A particle in a polyiamond of 17 triangles

▲A ▼B ·· ·· ·· ·· ·· ·· ··
▼C ▲D ▼E ▲F ▼G ▲H ·· ·· ··
▲I ▼J ▲K ▼L ▲M ▼N ▲O ▼P ▲Q

These equilateral triangles of side 1 are joined along their common edges. Bound the lowest eigenvalue λ₁ of the continuum −∇² with hard walls. Which corners limit the accuracy?

Bounds are rounded outwards (lower ones down, upper ones up), and the tabulated levels μ are rounded down. Gaps come from the printed bounds.

The area is 17√3/4, so Faber–Krahn gives λ₁ ≥ 2.468. Along the three lattice directions, chord lengths ℓ are at most (5, 3, 2) in J and K; (3, 3, 2) in C and D; (5, 2, 2) in L, M and N. Each chord costs at least π²/ℓ², |∇ψ|² is 2/3 of the three squared derivatives' sum, and no triangle, listed or not, has a smaller Σ1/ℓ² than the first, so λ₁ ≥ (2π²/3)(1/25 + 1/9 + 1/4) ≥ 2.639.

Crouzeix–Raviart functions are linear on each triangle and match only at edge midpoints. Their lowest level μ obeys μu = 16u − 4s, where s sums u over the other edges of an edge's two triangles. By Collatz–Wielandt, the largest s/u for any positive u on the 18 inner edges bounds μ from below:

edge | u | s | s/u ≤
AB | 6 | 18 | 3.000
AC | 18 | 6 + 49 = 55 | 3.056
CD | 49 | 18 + 61 + 69 = 148 | 3.021
DE | 61 | 49 + 69 + 68 = 186 | 3.050
DJ | 69 | 49 + 61 + 42 + 59 = 211 | 3.058
EF | 68 | 61 + 61 + 86 = 208 | 3.059
FG | 61 | 68 + 86 + 32 = 186 | 3.050
FL | 86 | 68 + 61 + 69 + 65 = 263 | 3.059
GH | 32 | 61 + 34 = 95 | 2.969
HN | 34 | 32 + 42 + 29 = 103 | 3.030
IJ | 42 | 69 + 59 = 128 | 3.048
JK | 59 | 69 + 42 + 69 = 180 | 3.051
KL | 69 | 86 + 59 + 65 = 210 | 3.044
LM | 65 | 86 + 69 + 42 = 197 | 3.031
MN | 42 | 34 + 65 + 29 = 128 | 3.048
NO | 29 | 34 + 42 + 11 = 87 | 3.000
OP | 11 | 29 + 4 = 33 | 3.000
PQ | 4 | 11 | 2.750

So μ ≥ 16 − 4×52/17 = 64/17, from EF. Liu's bound 1/λ₁ ≤ 1/μ + (0.1893h)² allows for what such functions miss on triangles of side h. With h = 1 it gives λ₁ ≥ 3.317. From above, take a continuous piecewise linear ψ with these values on the lattice with h = 1/2, where dots lie on the wall:

     ·   ·   ·
   ·   0   ·
 ·   1   ·   ·   ·   ·   ·
   ·   5  11  14  13   9   ·
     ·  11  18  20  17   9   ·   ·   ·
   ·   5  11  14  13  10   4   1   0   ·
 ·   ·   ·   ·   ·   ·   ·   ·   ·   ·   ·

With Σψ² = 2436 and Σψψ′ = 5433 over neighbouring pairs, λ₁ ≤ 32(7308 − 5433)/(7308 + 5433) ≤ 4.710. On finer meshes, the same two methods give:

h | edges | μ | lower | upper | gap/upper | time
1/2 | 87 | 4.1758 | 4.025 | 4.701 | 14% | 10 ms
1/4 | 378 | 4.285 | 4.244 | 4.436 | 4.3% | 20 ms
1/8 | 1572 | 4.31946 | 4.309 | 4.365 | 1.3% | 40 ms
1/16 | 6408 | 4.330 | 4.327 | 4.345 | 0.41% | 0.4 s (also bounding λ₂ to λ₅)

The finest mesh also proves λ₂ ≥ ρ = 7.34. For a normalized trial state u of energy Λ < ρ and a field σ with div σ = −Λu, let η² = ∫|σ − ∇u|². Lehmann–Goerisch gives 1/λ₁ ≤ 1/Λ + ρη²/(Λ²(ρ − Λ)).

degree | triangles | η² | lower | upper Λ | gap/upper | time
2 | 68 | 0.0203 | 4.302 | 4.352 | 1.1% | 10 ms
4 | 68 | 0.00376 | 4.3290 | 4.3382 | 0.21% | 20 ms
2 | 136, graded | 0.0059 | 4.327 | 4.342 | 0.35% | 20 ms
4 | 204, graded | 2.0×10⁻⁵ | 4.335763 | 4.335812 | 0.0011% | 40 ms

At a corner of angle θ, ψ grows as r to the power 180°/θ. With degree 4 and no grading, the small triangles that touch singular corners hold these shares of η²:

corner shared by | angle | exponent | share
ABCDE | 300° | 3/5 | 61.8%
CDIJ | 240° | 3/4 | 28.0%
HNOP | 240° | 3/4 | 9.4%
GH | 120° | 3/2 | 0.5%
the other three together | – | – | 0.1%

The rest of the mesh holds 0.2%.